Casimir bounds for Mn₆ as a 6-site fragment of the face-centred cubic lattice

Sites 1, 4, 5 are Mn³⁺ (s = 2); sites 2, 3, 6 are Mn⁴⁺ (s = 3/2). H = Σ J Sᵢ·Sⱼ over 9 bonds (model values, cm⁻¹):
J = 20 on 1–2, 2–3, 2–5, 2–6, 3–5, 3–6, 5–6
J = 10 on 1–4, 1–5
Bound E₀, the lowest of its 8000 energies, by splitting H into solvable pieces.

Bounds are rounded outwards (lower ones down, upper ones up). Gaps, the slack and its shares come from the printed numbers.

If H is a sum of pieces, E₀ is at least the sum of their lowest eigenvalues. S(A) sums the spins on the sites A, so S(A)² = Σ s(s+1) + 2Σ Sᵢ·Sⱼ. Two such spins of sizes a and b, coupled to c (written a ⊗ b → c), have S(A)·S(B) = [c(c+1) − a(a+1) − b(b+1)]/2. Images are under (3 6).

Minimizing each bond, E₀ ≥ −4×20×(3/2)×(2 + 1) − 2×10×2×(2 + 1) − 3×20×(3/2)×(3/2 + 1) = −705. That would need S₂·S(1,3,5,6) = −2×4.5 − 2×3.75 = −16.5, below its minimum −12.

A star is a site with some of its neighbours. A linear program shares the couplings among stars:
  10 S₂·S(1,3,5,6) ≥ −10×(3/2)×(7 + 1) = −120
  10 S₅·S(1,2,3,6) ≥ −10×2×(13/2 + 1) = −150
  10 S₃·S(2,5,6) ≥ −10×(3/2)×(5 + 1) = −90; likewise S₆·S(2,3,5)
  10 S₁·S(2,4) ≥ −10×2×(7/2 + 1) = −90
Pairs in several pieces get their full J: 2×10 = 20 on 1–2, 2–3, 2–5, 3–5, 3–6 (and pairs equivalent by symmetry). So E₀ ≥ −120 − 150 − 2×90 − 90 = −540. No weights do better: ⟨Sᵢ·Sⱼ⟩ = −3 on 1–2; −6 on 1–4; −4 on 1–5; −2.25 on 2–3, 2–6; −4.5 on 2–5; −3.25 on 3–5, 5–6; −3.5 on 3–6 obeys all such inequalities at this energy. But it makes S(2,3,5,6)² = 17.25 + 2×(−2×2.25 − 4.5 − 2×3.25 − 3.5) = −20.75, below its minimum 0.75.

Adding triangles and tetrahedra:
  10 S₁·S(2,4,5) ≥ −10×2×(11/2 + 1) = −130
  10 S(2,3,5,6)² ≥ 10×(1/2)×(3/2) = 7.5
  10 S₁·S₂ ≥ −10×(3/2)×(2 + 1) = −45
Pairs in several pieces get their full J: 2×10 = 20 on 1–2. Subtract the squares' s(s+1) terms, 10×6 + 30×3.75 = 172.5. So E₀ ≥ −130 + 7.5 − 45 − 172.5 = −340. Bicliques such as S(2,5)·S(1,3,6) gain nothing.

S(A)², S(B)² and S(A)·S(B) commute, so mixed pieces are solvable too, bonded or not:
  5 S(1,3)·S(2,5,6) − 2.5 S(1,3)² + 3.75 S(2,5,6)² is least at 7/2 ⊗ 3 → 1/2: 5×(−13.5) − 2.5×15.75 + 3.75×12 = −61.875 [2 images]
  5 S₃·S(2,5,6) + 1.25 S(2,5,6)² is least at 3/2 ⊗ 3 → 3/2: 5×(−6) + 1.25×12 = −15 [2 images]
  10 S₁·S(2,4) ≥ −10×2×(7/2 + 1) = −90
Pairs in several pieces get their full J: 10 + 2×5 = 20 on 1–2; 5 − 5 = 0 on 1–3; 2×5 = 10 on 1–5; 7.5 + 2×5 + 2.5 = 20 on 2–3, 3–5; 2×7.5 + 2×2.5 = 20 on 2–5; 4×5 = 20 on 3–6 (and pairs equivalent by symmetry). Subtract the squares' s(s+1) terms, 5×6 + 15×3.75 = 86.25. So E₀ ≥ −2×61.875 − 2×15 − 90 − 86.25 = −330.

Any state's mean energy bounds E₀ from above. A collinear state with 2, 4, 5 down frustrates 2–5, 3–6 and gives −3×60 − 2×45 − 2×40 + 45 + 60 = −245. In a coupled state Sᵢ acts as gᵢS(A) (projection theorem), with g = 1 at first. Joining A to B adds the energy K times the product S(A)·S(B), where K = Σ J gᵢgⱼ over the bonds between them:
  Align S(1,3,6) to 5: g = 3/10 for s = 3/2 and 2/5 for s = 2, inner bonds 20×2.25 = 45.
  Align S(2,5) to 7/2: g = 3/7 for s = 3/2 and 4/7 for s = 2, inner bonds 20×3 = 60.
  S(1,3,6) with S(2,5), 5 ⊗ 7/2 → 3/2: product (3.75 − 30 − 15.75)/2 = −21, K = 20×(2/5)×(3/7) + 10×(2/5)×(4/7) + 2×20×(3/10)×(3/7) + 2×20×(3/10)×(4/7) = 124/7, energy −372; g scales by (30 − 21)/3.75 = 12/5 and −7/5.
  S(1,2,3,5,6) with S₄, 3/2 ⊗ 2 → 1/2: product (0.75 − 3.75 − 6)/2 = −4.5, K = 10×(24/25) = 9.6, energy −43.2.
So E₀ ≤ 45 + 60 − 372 − 43.2 = −310.2, with S = 1/2.

method | certified E₀ | relative gap to −317.29
9 bonds | ≥ −705.00 | 122%
+ 34 stars | ≥ −540.00 | 70%
+ 6 triangles and tetrahedra | ≥ −340.00 | 7.2%
+ 6 bicliques | ≥ −340.00 | 7.2%
5 pieces as above | ≥ −330.00 | 4.0%
SDP, ⟨O†O⟩ ≥ 0 for O linear in the spins (11 moments, <0.1 s) | ≥ −384.74 | 21%
SDP, O quadratic (87 moments, <0.1 s) | ≥ −317.66 | 0.12%
collinear | ≤ −245.00 | 23%
coupled | ≤ −310.20 | 2.2%
diagonalization (blocks ≤ 183, 0.1 s) | −317.30 to −317.29 | 0

Uncertified ⟨Sᵢ·Sⱼ⟩, averaged over images, in the ground state (coupled state in brackets): −3.62 (−3.60) on 1–2, −4.98 (−4.32) on 1–4, −4.01 (−4.80) on 1–5, −2.63 (−2.70) on 2–3, 2.93 (3.00) on 2–5, −3.84 (−3.60) on 3–5, 2.25 (2.25) on 3–6. The last split's slack, −317.29 + 330 = 12.71, divides among its pieces by how far their means in that state (from unrounded correlations) exceed their minima:
piece | mean | minimum | share with images
5 S(1,3)·S(2,5,6) − 2.5 S(1,3)² + 3.75 S(2,5,6)² | −59.49 | −61.875 | 38%
10 S₁·S(2,4) | −86.0 | −90 | 31%
5 S₃·S(2,5,6) + 1.25 S(2,5,6)² | −13.05 | −15 | 31%

Diagonalization finds S = 1/2 for the ground state. It puts other total spins, led by 3/2, above −306.19, so at least 11.1 cm⁻¹ higher.